A one-dimensional cluster A₃BC with contact forces

The real line holds three bosons A of mass 1, one particle B of mass 9 and a fixed centre C. H = Σpᵢ²/2mᵢ + Σgᵢⱼδ(xᵢ − xⱼ) over ten pairs (ħ = 1), where g(AA) = 1, g(AB) = −1, g(AC) = −1 and g(BC) = −2. Is A₃BC stable, and where is the bottom E of its spectrum?

Decimal bounds, including those on the margin of stability, are rounded outwards (lower ones down, upper ones up). Percentages come from the printed bounds.

A pair of reduced mass μ has the cusp exp(−κ|x|), with κ = −μg: κ(AA) = −1 × 1/2 = −1/2, κ(AB) = 1 × 9/10 = 9/10, κ(AC) = 1 × 1 = 1 and κ(BC) = 2 × 9 = 18. So AB is bound at −½ × 9/10 × 1 = −9/20, AC is bound at −½ × 1 × 1 = −1/2 and BC is bound at −½ × 18 × 2 = −18.

Share each particle's kinetic energy equally among its attractive pairs (two for A, four for B), which then have reduced masses μ(AB) = 36/19, μ(AC) = 2 and μ(BC) = 36. Dropping the AA repulsion leaves E ≥ −Σμg²/2 = −1479/19 ≥ −77.8422.

Barta: E is at least the least Hψ/ψ of any positive ψ. The product ψ of the ten cusps cancels every δ, and decays in each gap at the rate a = Σκ of the pairs spanning it. With vᵢ = −∂ᵢ ln ψ/mᵢ, the ten orderings up to reflection have
ordering | a | v | Hψ/ψ = −Σ½mv² | probability, rounded to sum to 1
AAABC | 9/10, 14/5, 57/10, 21 | −9/10, −19/10, −29/10, −17/10, 0 | −971/50 | 0.0588
AAACB | 9/10, 14/5, 57/10, 207/10 | −9/10, −19/10, −29/10, 0, 23/10 | −1511/50 | 0.0596
AABAC | 9/10, 14/5, 199/10, 21 | −9/10, −19/10, −19/10, −11/10, 0 | −953/50 | 0.0168
AABCA | 9/10, 14/5, 199/10, 9/10 | −9/10, −19/10, −19/10, 0, 9/10 | −943/50 | 0.3926
AACAB | 9/10, 14/5, 99/5, 207/10 | −9/10, −19/10, 0, −9/10, 23/10 | −1321/50 | 0.0172
AACBA | 9/10, 14/5, 99/5, 9/10 | −9/10, −19/10, 0, 21/10, 9/10 | −1123/50 | 0.3946
ABAAC | 9/10, 99/5, 199/10, 21 | −9/10, −21/10, −1/10, −11/10, 0 | −1043/50 | 0.0024
ABACA | 9/10, 99/5, 199/10, 9/10 | −9/10, −21/10, −1/10, 0, 9/10 | −1033/50 | 0.0555
ACAAB | 9/10, 199/10, 99/5, 207/10 | −9/10, 0, 1/10, −9/10, 23/10 | −1231/50 | 0.0024
BAAAC | 207/10, 99/5, 199/10, 21 | −23/10, 9/10, −1/10, −11/10, 0 | −1241/50 | 0.0001
The least value, in AAACB, proves E ≥ −1511/50 = −30.2200. The probabilities go as 1/Πa, and averaging with their unrounded values gives E ≤ −21.2428.

The v need not be a gradient. Squaring ∂ᵢ + mᵢvᵢ proves E ≥ −max Σ½mv² whenever the separation speeds of two neighbours, before and after their exchange, add up to at least −2g: −2 for AA, 2 for AB, 2 for AC and 4 for BC. The centre C keeps v = 0. The optimum rounds to this, with v reversed and negated in mirror images.
ordering | v | Σ½mv²
AAABC | −0.36, −1.36, −2.36, −1.99, 0 | 21.59485
AAACB | −0.27, −1.27, −2.27, 0, 2.01 | 21.5998
AABAC | −0.73, −1.73, −2.09, −0.46, 0 | 21.52515
AABCA | −0.99, −1.99, −2, 0, 1.54 | 21.6559
AACAB | −0.59, −1.59, 0, −0.27, 2.11 | 21.509
AACBA | −0.9, −1.9, 0, 2, 1.62 | 21.5222
ABAAC | −1.08, −2.14, 0.22, −0.78, 0 | 21.5198
ABACA | −1.37, −2.11, −0.1, 0, 1.22 | 21.7221
ACAAB | −0.92, 0, 0.41, −0.59, 2.15 | 21.48255
BAAAC | −2.14, 0.92, −0.08, −1.08, 0 | 21.6178
In AACBA, for instance, AA has 2 × (−1) = −2, AC has 1.9 + 0.1 = 2 with ACABA, CB has 2 + 2 = 4 with AABCA and BA has −0.38 + 2.38 = 2 with AACAB. Hence E ≥ −21.7221.

For an upper bound, let the rate in a gap depend freely on the two groups that it separates: a = 1.1 for A–A₂BC, 19.5 for B–A₃C, 21.6 for C–A₃B, 2.9 for A₂–ABC, 19.7 for AB–A₂C, 20.4 for AC–A₂B and 5.2 for BC–A₃.
ordering | probability | v | Σ½mv² | contacts Σga
AAABC | 0.0732 | −1.1, −1.8, −2.3, −82/45, 0 | 19.81 | 1.1 + 2.9 − 5.2 − 43.2 = −44.4
AAACB | 0.0811 | −1.1, −1.8, −2.3, 0, 13/6 | 26.00 | 1.1 + 2.9 − 5.2 − 39 = −40.2
AABAC | 0.0187 | −1.1, −1.8, −35/18, −1.2, 0 | 19.96 | 1.1 − 2.9 − 20.4 − 21.6 = −43.8
AABCA | 0.3664 | −1.1, −1.8, −35/18, 0, 1.1 | 19.84 | 1.1 − 2.9 − 40.8 − 1.1 = −43.7
AACAB | 0.0214 | −1.1, −1.8, 0, 0.2, 13/6 | 23.37 | 1.1 − 2.9 − 19.7 − 19.5 = −41
AACBA | 0.3794 | −1.1, −1.8, 0, 31/15, 1.1 | 22.05 | 1.1 − 2.9 − 39.4 − 1.1 = −42.3
ABAAC | 0.0027 | −1.1, −31/15, −0.7, −1.2, 0 | 20.79 | −1.1 − 19.7 + 20.4 − 21.6 = −22
ABACA | 0.0539 | −1.1, −31/15, −0.7, 0, 1.1 | 20.68 | −1.1 − 19.7 − 20.4 − 1.1 = −42.3
ACAAB | 0.0030 | −1.1, 0, 0.7, 0.2, 13/6 | 22.00 | −1.1 − 20.4 + 19.7 − 19.5 = −21.3
BAAAC | 0.0002 | −13/6, −0.2, −0.7, −1.2, 0 | 22.11 | −19.5 + 19.7 + 20.4 − 21.6 = −1
The unrounded entries give E ≤ −21.3612, and sums of 3, 8 and 24 such functions, with identical particles told apart and then symmetrized, give −21.3835, −21.4232 and −21.4410 (4.0 s).

Against E ≤ −21.4410, relative gaps are 263% for shared kinetic energy, 41% for Barta and 0.70% for the unrounded v, whose bound is −21.5917 (40 ms). Dropping the AA repulsion lowers that to −23.684. Uncertified, the optimum's multipliers (and the trial state) give probability 0.332 (0.367) to AACBA, 0.311 (0.347) to AABCA and 0.140 (0.100) to AAACB, the trial state's three likeliest orderings, while ⟨δ⟩ is 0.42 (0.52) for AA, 1.37 (1.36) for AB, 1.37 (1.38) for AC and 18.10 (18.10) for BC.

The same bound on the fragments gives thresholds of at least −21.0068 for A + A₂BC, at least −19.8943 for A₂ + ABC, −18 for BC + A₃, at least −1.1464 for AC + A₂B, at least −1.1445 for AB + A₂C, at least −0.7918 for B + A₃C and at least −0.7528 for C + A₃B. So A₃BC is stable, by at least 0.4342, or about 2.0% of |E|.